The occupation of 5a₁ in H₂CBe from energy bounds alone

H₂CBe is planar (yz), with C–Be in that order along the twofold axis z. It has C–H = 1.10 Å, C–Be = 1.54 Å and ∠HCBe = 123°. Ĥ is the Coulomb Hamiltonian of 8 electrons (4 more are frozen) in 8 orbitals: 3a₁² 1b₂² 4a₁² 1b₁² of Hartree–Fock (RHF) in cc-pVDZ, and the lowest 4 of the 6 virtual combinations closest to the ANO-RCC-MB space. Its rounded integrals define a finite-basis problem, not the continuum one. Energies are in mEh, with totals counted from E(RHF) = −53.503 Eh. The Fock levels are 3a₁ −827 (54% on C), 1b₂ −507 (54% on C), 4a₁ −441 (61% on C), 1b₁ −249 (57% on C), 5a₁ −9 (96% on Be), 2b₂ 126 (95% on Be), 2b₁ 240 (57% on Be) and 6a₁ 523 (44% on C). Percentages are uncertified weights of orbitals on sets of like atoms and, below, of vectors in excitations i → a of the RHF determinant (only the largest are listed).

ψ is the lowest of 492 ¹A₁ states (in C₂v), and A is the occupation of 5a₁, the number of electrons in that orbital. Operators are projected on these states. Enclose ⟨A⟩ in ψ from the concavity of the lowest energy of Ĥ + λA, using a sharp floor under the second level and these trial states, found anew at each λ in fixed orbitals: configuration interaction with at most a given number of unpaired electrons, the seniority. Bounds are rounded outwards. Widths are taken from the printed bounds; other table entries, intermediate steps and diagnostics use unrounded values.

As exceptions, the worked example's bounds on ⟨A⟩, its δ, each λ* and ratios quoted in the text come from the printed numbers. The Ritz bound U is rounded up, and Temple's L down.

The RHF value is 0. A's spectrum lies between A₋ = 0 and A₊ = 2. With ψ as a trial state, the lowest ¹A₁ level of Ĥ + λA obeys E₀(λ) ≤ E₀(0) + λ⟨A⟩. So ⟨A⟩ is enclosed by a Ritz bound U ≥ E₀(0) and Temple's L = E − σ²/(β − E) ≤ E₀(±λ), where E and σ are a trial state's mean energy and spread. β is the second level (at λ = 0, 78% 4a₁ → 5a₁) rounded down, and is proved by an untimed Cholesky factorization after lifting the lowest state. λ is in mEh.

Seniority 4 (398 functions) has U = −53.57. At λ = 100, L = −50.260 − 16.066²/(183 + 50.260) ≈ −51.37, so ⟨A⟩ ≥ (−51.37 + 53.57)/100 ≈ 0.02. At λ = −50, L = −57.040 − 20.459²/(32 + 57.040) ≈ −61.75, so ⟨A⟩ ≤ (−53.57 + 61.75)/50 ≈ 0.17.
λ | E | σ | β | L | ⟨A⟩
−200 | −247.35 | 12.4 | −130 | −248.66 | ≤ 0.98
−100 | −68.89 | 20.2 | −53 | −94.56 | ≤ 0.41
−50 | −57.04 | 20.5 | 32 | −61.75 | ≤ 0.17
−20 | −54.69 | 18.6 | 71 | −57.46 | ≤ 0.20
0 | −53.57 | 17.9 | 92 | −55.78 | –
20 | −52.68 | 17.3 | 111 | −54.52 | ≥ −0.05
50 | −51.60 | 16.7 | 139 | −53.07 | ≥ 0.01
100 | −50.26 | 16.1 | 183 | −51.37 | ≥ 0.02
200 | −48.47 | 15.2 | 237 | −49.29 | ≥ 0.02
500 | −45.72 | 13.7 | 252 | −46.36 | ≥ 0.01

Summed over excited states, the uncertified curvature −E₀″(0) is χ = 2×0.140²/146 (78% 4a₁ → 5a₁) + 2×0.131²/179 (73% 1b₁² → 5a₁²) + 2×0.0602²/480 (32% 4a₁ 1b₁ → 5a₁ 2b₁) + 2×0.0556²/480 (32% 4a₁² → 5a₁²) + … ≈ 0.000548. If the uncertainty δ = U − L(0) = 2.21 and χ stayed constant, ±λ would give a width of 2δ/λ + χλ, which is least, 0.098, at λ* = √(4.42/0.000548) ≈ 90. At the two best λ, though, E − L is 1.1 and 4.7. Of the actual 0.15, rounding aside, about 69% comes from the errors of L, 26% from curvature and the rest from the error of U.

For each trial space, trying round λ in a range set by λ*, the excitation gap and A's spread, and with the width in units of 0.0505, the distance from RHF's 0 to the uncertified true 0.0505:
trial | dimension | ms each | δ | λ* | best λ tried | lower | upper | width
RHF | 1 | <0.1 | 520 | 1400 | 1000, −50 | A₋ | A₊ | 40
seniority 0 | 70 | 0.4 | 190 | 830 | ±1000 | A₋ | A₊ | 40
seniority 2 | 230 | 2 | 170 | 790 | 1000, −200 | A₋ | 1.3 | 26
seniority 4 | 398 | 7 | 2.2 | 90 | 100, −50 | 0.02 | 0.17 | 3.0
seniority 6 | 478 | 16 | 0.34 | 35 | 50, −20 | 0.035 | 0.078 | 0.85

From seniority 4 to seniority 6, δ shrinks 6.5-fold and the width 3.5-fold. The largest changes of occupation from RHF are 4a₁ −0.052, 1b₁ −0.095, 5a₁ +0.050, 2b₁ +0.088 and 6a₁ +0.015 (uncertified).

Varying C–Be, with new orbitals but λ kept near its best value above, seniority 6 gives:
C–Be | RHF value | β − U | δ | λ | lower | upper
1.30 Å | 0 | 155 | 0.36 | ±50 | 0.021 | 0.058
1.54 Å | 0 | 146 | 0.34 | 50, −20 | 0.035 | 0.078
1.80 Å | 0 | 108 | 0.29 | ±20 | 0.064 | 0.120
2.10 Å | 0 | 48 | 0.25 | ±20 | 0.13 | 0.30
2.50 Å | 0 | 23 | 0.012 | ±20 | 0.87 | 1.39